Electron capture from hydrogen (n = 2) into Mg¹¹⁺ (n = 14)

An electron in ℝ³ has H = −½Δ − 12/r_A − 1/r_B in atomic units, with A and B fixed R apart. In ξ = (r_A+r_B)/R and η = (r_B−r_A)/R, the level 14qσ of MgH¹²⁺ has axial angular momentum m = 0, one node in ξ and 12 nodes in η, and 15rσ has one more in η (the names are those of the united atom). How close do their energies E come for 35 ≤ R ≤ 45?

Bounds are rounded outwards (lower ones down, upper ones up). Percentages and the tables' bounds on the gap come from the printed numbers.

A's n = 14 parabolic state with n₁ = 1, n₂ = 12 has E ≈ −18/49 − 1/R − 77/(4R²) − 2891/(8R³), and B's n = 2 state with n₂ = 0 has E ≈ −1/8 − 12/R + 36/R² − 72/R³. To order 1/R these uncertified curves meet at 11/(95/392) = 45.4, and with all their terms at 38.7. Their combinations have 12 + 0 = 12 or 13 nodes in η.

With E = −2p²/R², 2r_Ar_B(H−E) is the sum of X = −∂(ξ²−1)∂ + p²(ξ²−1) − 13Rξ on ξ > 1 and Y = −∂(1−η²)∂ + p²(1−η²) − 11Rη on |η| < 1. Both levels use X's second eigenvalue α, with Y's 13th or 14th β. Those never coincide, so 14qσ and 15rσ can't cross. As α + β grows with p and vanishes at a level, the level is above a trial energy exactly when α + β > 0 there. On Laguerre and Legendre series, X and Y are diagonal plus a sum of squares. Dropping the squares beyond a cut gives exact floors under α and β, and zeroing the coefficients beyond it gives ceilings.
At R = 38.4 and p = 17.55, 14qσ has α ≤ −439 and β ≤ 438, so α + β ≤ −1, and 15rσ has α ≥ −439.8 and β ≥ 440.1, so α + β ≥ 0.3. In Y, 308.0(1−η²) − 422.4η crests at η = −0.69 with the value 452.8, 14.9 above 14qσ's β ≈ 437.9, so the electron has to tunnel from B to A.

At 38.4, cuts at N Laguerre and L Legendre terms give:
N | L | 14qσ | 15rσ | apart by at least | time
3 | 21 | [−1.31, −0.38] | [−1.00, −0.34] | overlap | 20 ms
3 | 24 | [−0.773, −0.411] | [−0.724, −0.377] | overlap | 30 ms
4 | 27 | [−0.545, −0.418] | [−0.476, −0.402] | overlap | 30 ms
5 | 30 | [−0.4271, −0.4196] | [−0.4188, −0.4147] | 0.0008 | 30 ms
5 | 33 | [−0.42150, −0.42078] | [−0.41735, −0.41649] | 0.00343 | 30 ms
6 | 36 | [−0.42089, −0.42087] | [−0.41661, −0.41658] | 0.00426 | 30 ms

From 35 to 45 the two trade places. The last column has each one's probability (uncertified) of being on B's side of the crest in Y's potential.
R | 14qσ | 15rσ | gap ≤ | on B
35 | [−0.447, −0.446] | [−0.429, −0.428] | 0.019 | 0.87, 0.13
37 | [−0.4302, −0.4301] | [−0.4219, −0.4218] | 0.0084 | 0.80, 0.19
38 | [−0.4232, −0.4231] | [−0.4184, −0.4183] | 0.0049 | 0.57, 0.41
38.4 | [−0.420872, −0.420871] | [−0.416588, −0.416587] | 0.00429 | 0.38, 0.60
39 | [−0.4184, −0.4183] | [−0.4133, −0.4132] | 0.0052 | 0.14, 0.84
40 | [−0.4154, −0.4153] | [−0.4069, −0.4068] | 0.0086 | 0.03, 0.95
45 | [−0.406, −0.405] | [−0.377, −0.376] | 0.030 | <0.01, 0.99

A table says nothing between its rows, but the product RE falls as R grows, by the virial theorem. So on a stretch [x, y] the gap is at least (y × 15rσ's floor at y − x × 14qσ's ceiling at x)/y. For instance,
on [42.2, 45], (42.2×0.41 − 45×0.377)/45 ≥ 0.00748;
on [40.7, 42.2], (40.7×0.413 − 42.2×0.393)/42.2 ≥ 0.00531;
on [39.81, 40.7], (39.81×0.4158 − 40.7×0.4024)/40.7 ≥ 0.00430;
on [38.44, 38.67], (38.44×0.4206 − 38.67×0.4152)/38.67 ≥ 0.00289;
on [38.21, 38.44], (38.21×0.4218 − 38.44×0.4164)/38.44 ≥ 0.00287;
on [37.93, 38.21], (37.93×0.4235 − 38.21×0.4175)/38.21 ≥ 0.00289;
on [35.7, 36.86], (35.7×0.4404 − 36.86×0.4224)/36.86 ≥ 0.00414;
on [35, 35.7], (35×0.446 − 35.7×0.427)/35.7 ≥ 0.0102.
13 stretches prove a gap of at least 0.00250, 31 stretches (1.2 s) prove 0.00400, and 56 stretches (2.0 s) prove 0.00420. So the least gap is in [0.00420, 0.00429], which fixes it to 2.1%; its top end is 3.4% of hydrogen's n = 2 binding energy.

The slopes of the two series differ by 11/R² − 111/R³ − 868/R⁴ = 0.00510 at R = 38.4. With that, Landau–Zener theory (no bound) gives even odds of capture in one passage at the radial speed π(0.00429)²/(2 ln 2 × 0.00510) = 0.0082.